Temple's bound by hand for the lowest S level of charges −2, −3, +7 with masses 5, 1, 20

Particles 1, 2 and 3 have charges −2, −3, +7 and masses 5, 1, 20, and move in continuous space. With ħ = 1,
H = p₁²/10 + p₂²/2 + p₃²/40 − 14/r₁ − 21/r₂ + 6/r₁₂,
where r₁ and r₂ are measured from particle 3 and p₃ = −p₁ − p₂.
The S sector has L = 0 and even parity. Its continuum starts at E∞ = −392, the 1s energy of the pair (1, 3), whose reduced mass is 4. Enclose its lowest level E₁ with a single exponential, relative to the binding energy B = E∞ − E₁.

Bounds are rounded outwards (lower ones down, upper ones up). Gaps and the final percentages come from the printed numbers.

Removing the recoil. Particle 3's kinetic energy and a share of particle 1's attraction form a hydrogenic problem, so p₃²/40 − 2.8/r₁ ≥ −20 × 2.8²/2. That leaves an atom with a fixed centre:
H ≥ H′ = p₁²/10 + p₂²/2 − 11.2/r₁ − 21/r₂ + 6/r₁₂ − 78.4

The next level. Removing the positive term 6/r₁₂ lowers the first levels to −612.5 (1s1s), −447.12… (1s2s) and −416.5 (1s3s). On 1s1s and 1s2s, r₁₂ has the matrix D ≈ [0.07745, −0.02544; −0.02544, 0.2873], and by Cauchy–Schwarz 1/r₁₂ is at least the operator that is D⁻¹ on them and 0 elsewhere (Bazley's projection). Adding 6D⁻¹ to their energies gives [−532.71, 7.07; 7.07, −425.61], with eigenvalues −533.17 and −425.15. 1s3s and the higher states stay put, so, rounding down, E₂ ≥ −425.2. With no level in between, (H − E₁)(H + 425.2) ≥ 0, which is Temple's E₁ ≥ ⟨H⟩ − σ²/(−425.2 − ⟨H⟩) for a state with ⟨H⟩ < −425.2 and variance σ².

An uncorrelated function. Take φ = exp(−55.5r₁ − 16.5r₂), with θᵢ the angle at particle i:
Hφ/φ = −527.9625 − 0.125/r₁ − 3.675/r₂ + 6/r₁₂ − 45.7875 cos θ₃.
Here ⟨1/r₁⟩ = 55.5, ⟨1/r₂⟩ = 16.5, ⟨1/r₁₂⟩ ≈ 14.966 and ⟨cos θ₃⟩ = 0, so ⟨H⟩ ≈ −527.96 − 6.94 − 60.64 + 89.80 = −505.74, which rounds up to −505.7. Also ⟨1/r₁₂²⟩ ≈ 404.88, ⟨1/r₁²⟩ = 6160.5, ⟨1/(r₁r₁₂)⟩ = 888481/1024, ⟨1/r₂²⟩ = 544.5, ⟨1/(r₂r₁₂)⟩ = 380545/1024, ⟨cos² θ₃⟩ = 1/3 and ⟨cos θ₃/r₁₂⟩ ≈ 2.2468. The covariances of 1/r₁, 1/r₂, 1/r₁₂ and cos θ₃ are
[3080, 0, 37.04, 0; 0, 272.3, 124.7, 0; 37.04, 124.7, 180.9, 2.247; 0, 0, 2.247, 0.3333].
Weighted by the coefficients in Hφ/φ, the diagonal gives 48 + 3678 + 6512 + 699 and the cross terms −6789, so σ² ≈ 4150. Subtracting 4150/80.5 gives −557.3 ≤ E₁ ≤ −505.7.

A correlated function. Take φ = exp(−56r₁ − 18.5r₂ + 2.4r₁₂):
Hφ/φ ≈ −575.137 − 1.575/r₂ + 3.12/r₁₂ + 26.88 cos θ₁ + 44.4 cos θ₂ − 51.8 cos θ₃.
Here ⟨1/r₂⟩ ≈ 16.314, ⟨1/r₁₂⟩ ≈ 14.450, ⟨cos θ₁⟩ ≈ 0.30089, ⟨cos θ₂⟩ ≈ 0.91082 and ⟨cos θ₃⟩ ≈ −0.039035, so ⟨H⟩ ≈ −575.137 − 25.695 + 45.084 + 8.088 + 40.440 + 2.022 = −505.198, which rounds up to −505.1. The covariances of 1/r₂, 1/r₁₂, cos θ₁, cos θ₂ and cos θ₃ are
[274, 120, 2.15, −1.68, 0.0719; 120, 164, −0.399, −1.21, 2.15; 2.15, −0.399, 0.305, −0.0215, −0.278; −1.68, −1.21, −0.0215, 0.0392, −0.0300; 0.0719, 2.15, −0.278, −0.0300, 0.331].
Weighted by the coefficients in Hφ/φ, the diagonal gives 679.7 + 1596.4 + 220.4 + 77.3 + 888.2 and the cross terms −1351.0, so σ² ≈ 2110. Subtracting 2110/79.9 gives −531.6 ≤ E₁ ≤ −505.1.

For scale, a separate calculation with 91 Hylleraas terms gives −507.2523 ≤ E₁ ≤ −507.2493, whose upper end gives B ≈ 115. These are several choices of exp(−αr₁ − βr₂ + γr₁₂), some tuned on a coarse grid:
choice | α, β, γ | E₁ ≤ | σ² | E₁ ≥ | gap/B
hydrogenic | 56, 20, 0 | −496.4 | 7860 | −606.8 | 0.96
tuned for ⟨H⟩ at γ = 0 | 55, 15.5, 0 | −506.2 | 4420 | −560.8 | 0.47
tuned for Temple at γ = 0 | 55.5, 16.5, 0 | −505.7 | 4150 | −557.3 | 0.45
tuned for ⟨H⟩ | 55, 15.5, 0.15 | −506.2 | 4223 | −558.4 | 0.45
tuned for Temple | 56, 18.5, 2.4 | −505.1 | 2110 | −531.6 | 0.23
exact cusps | 56, 20, 5 | −502.1 | 4130 | −555.9 | 0.47

One more term, ψ = (1 + t f) exp(−56r₁ − 18.5r₂ + 2.4r₁₂), with t chosen for the lower bound:
f | t | E₁ ≤ | σ² | E₁ ≥ | gap/B
r₁₂² | −6.8 | −503.7 | 1870 | −527.6 | 0.21
r₁r₂ cos θ₃ | 31 | −506.62 | 984 | −518.8 | 0.11
(r₁ − r₂)² | 3.2 | −505.4 | 2000 | −530.4 | 0.22
r₂² | 16 | −503.57 | 1894 | −527.8 | 0.21
The table leaves out f = r₁₂, r₁r₂, r₁, r₂ and (r₁₂ − r₂), each of which removes under 3% of the lower bound's error. For f = r₁r₂ cos θ₃, in Lehmann's form, E₁ ≥ −425.2 + ‖(H + 425.2)ψ‖²/⟨ψ|H + 425.2|ψ⟩ ≈ −425.2 − (8509 − 59.42t + 0.9476t²)/(80.00 + 0.08450t − 0.001643t²), which at t = 31 is at least −518.8.

Measured from −507.2493, that function's upper bound is 0.55% of B higher and its lower bound 10% lower, against 92% without repulsion. Bazley's small matrix itself gives E₁ ≥ −533.2, which is 23% lower.